Weighted Anderson clusters for a spin-½ Heisenberg strip with four sites, one triangle and two pendant spins per cell

Each cell n ∈ ℤ has spins aₙ, bₙ, cₙ and dₙ of length ½ (ħ = 1), and

H = Σₙ [aₙ·bₙ + aₙ·cₙ + cₙ·aₙ₊₁ + aₙ·aₙ₊₁ + cₙ·dₙ].

Bound the ground-state energy per cell, e, by sharing each coupling among its copies in a finite cluster, equally and then optimally.

Gaps come from the printed, rounded bounds.

If the translates of K add up to H, then e is at least K's lowest level. All bounds are verified and rounded outwards. On the consecutive sites a₁, b₁, c₁, d₁, a₂ (written a₁…a₂), equal shares give

K = a₁·b₁ + a₁·c₁ + c₁·a₂ + a₁·a₂ + c₁·d₁.

The sectors of K begin at −(3 + 2√5)/4 ≈ −1.86803 for total spin ½ (5 multiplets), −0.901 for 3/2 (4) and 1.25 for 5/2 (1). So e ≥ −1.869.

On a₁…c₂, equal shares give

K = (1/2) (a₁·b₁ + a₂·b₂ + a₁·c₁ + a₂·c₂) + c₁·a₂ + a₁·a₂ + c₁·d₁.

The sectors of K begin at −1.9294 for total spin ½ (14 multiplets), −1.645 for 3/2 (14), −0.807 for 5/2 (6) and 1.25 for 7/2 (1). So e ≥ −1.930.

The lowest multiplet has ⟨a₁·b₁⟩ = −0.59 and ⟨a₂·b₂⟩ = −0.38; ⟨a₁·c₁⟩ = 0.03 and ⟨a₂·c₂⟩ = −0.38. To first order, moving part of a positive coupling to a copy with a higher mean raises the level. Optimizing and rounding gives

K = 0.2 a₁·b₁ + 0.8 a₂·b₂ + 0.8 a₁·c₁ + 0.2 a₂·c₂ + c₁·a₂ + a₁·a₂ + c₁·d₁.

The sectors of K begin at −1.838 for total spin ½, −1.705 for 3/2, −0.839 for 5/2 and 1.25 for 7/2. So e ≥ −1.838.

Matrix-product states of bond dimension χ give e ≤ −1.580 (χ = 2), −1.700 (χ = 4), −1.7408 (χ = 8) and −1.7410 (χ = 16 to 48). For 13 of the 30 clusters tried, picked by their results, the table has the lower bound with equal shares, that level's total spin, and the bound with optimized shares. A gap is the distance to −1.7410 as a fraction of |e| ≈ 1.7410.

cluster | spins | states | equal shares | total spin | gap | optimized | gap | time
a₁…a₂ | 5 | 32 | −1.869 | ½ | 7.4% | −1.869 | 7.4% | 0.01 s
a₁…b₂ | 6 | 64 | −1.850 | 0 | 6.3% | −1.850 | 6.3% | 0.01 s
a₁…c₂ | 7 | 128 | −1.930 | ½ | 11% | −1.838 | 5.6% | 0.03 s
a₁…d₂ | 8 | 256 | −1.916 | 0 | 10% | −1.838 | 5.6% | 0.04 s
a₁…a₃ | 9 | 512 | −1.805 | ½ | 3.7% | −1.757 | 0.92% | 0.07 s
a₁…b₃ | 10 | 1024 | −1.797 | 0 | 3.2% | −1.757 | 0.92% | 0.1 s
a₁…c₃ | 11 | 2048 | −1.841 | ½ | 5.7% | −1.756 | 0.86% | 0.2 s
b₁…d₃ | 11 | 2048 | −1.893 | ½ | 8.7% | −1.834 | 5.3% | 0.1 s
c₁…a₄ | 11 | 2048 | −1.807 | ½ | 3.8% | −1.756 | 0.86% | 0.1 s
d₁…b₄ | 11 | 2048 | −1.797 | ½ | 3.2% | −1.757 | 0.92% | 0.1 s
a₁…d₃ | 12 | 4096 | −1.823 | 0 | 4.7% | −1.756 | 0.86% | 0.2 s
a₁…a₄ | 13 | 8192 | −1.784 | ½ | 2.5% | −1.7471 | 0.35% | 0.5 s
a₁…b₄ | 14 | 16384 | −1.780 | 0 | 2.2% | −1.7471 | 0.35% | 3 s

So −1.7471 ≤ e ≤ −1.7410. The lower bound comes from the row a₁…a₄, by a separate certificate that is not printed. Optimized, a₁…a₃ already beats the −1.780 of 14 spins with equal shares. The cluster b₁…d₃, which cuts a₁·b₁, a₁·c₁, a₁·a₂ on the left and c₃·a₄, a₃·a₄ on the right, leaves an optimized gap of 0.0930, which is 6.2 times the 0.0150 of a₁…c₃, which cuts c₀·a₁, a₀·a₁ on the left and c₃·a₄, a₃·a₄, c₃·d₃ on the right.

On a₁…b₄, the rounded shares below, listed from left to right, prove e ≥ −1.7472. This cluster's −1.7471 in the table above uses the shares before rounding. At the optimum, some state of the lowest level gives all copies of a term one mean. The means are uncertified.

term | copies' means at equal shares | new shares | common mean at the optimum | trial state
aₙ·bₙ | −0.66, −0.60, −0.60, −0.66 | 0.01, 0.49, 0.49, 0.01 | −0.624 | −0.634
aₙ·cₙ | −0.16, −0.15, −0.14 | 0.19, 0.45, 0.36 | −0.143 | −0.146
cₙ·aₙ₊₁ | −0.14, −0.15, −0.16 | 0.36, 0.45, 0.19 | −0.143 | −0.146
aₙ·aₙ₊₁ | −0.18, −0.16, −0.18 | 0.25, 0.5, 0.25 | −0.151 | −0.131
cₙ·dₙ | −0.68, −0.68, −0.68 | 0.3, 0.4, 0.3 | −0.686 | −0.685

Periodic rings have the uncertified energies per cell −1.7357 for 3 cells (above [−1.7471, −1.7410]) and −1.7420 for 4 (inside).

With coupling J on cₙ·dₙ, the cluster a₁…c₂ has these rounded best shares. The upper bounds use χ ≤ 16.

J | equal-share bound | shares of aₙ·bₙ | aₙ·cₙ | e ≥ | e ≤
0.25 | −1.450 | 0.25, 0.75 | 0.75, 0.25 | −1.344 | −1.253
0.5 | −1.596 | 0.25, 0.75 | 0.75, 0.25 | −1.500 | −1.408
1.5 | −2.285 | 0.25, 0.75 | 0.75, 0.25 | −2.199 | −2.090
2 | −2.648 | 0.25, 0.75 | 1, 0 | −2.558 | −2.447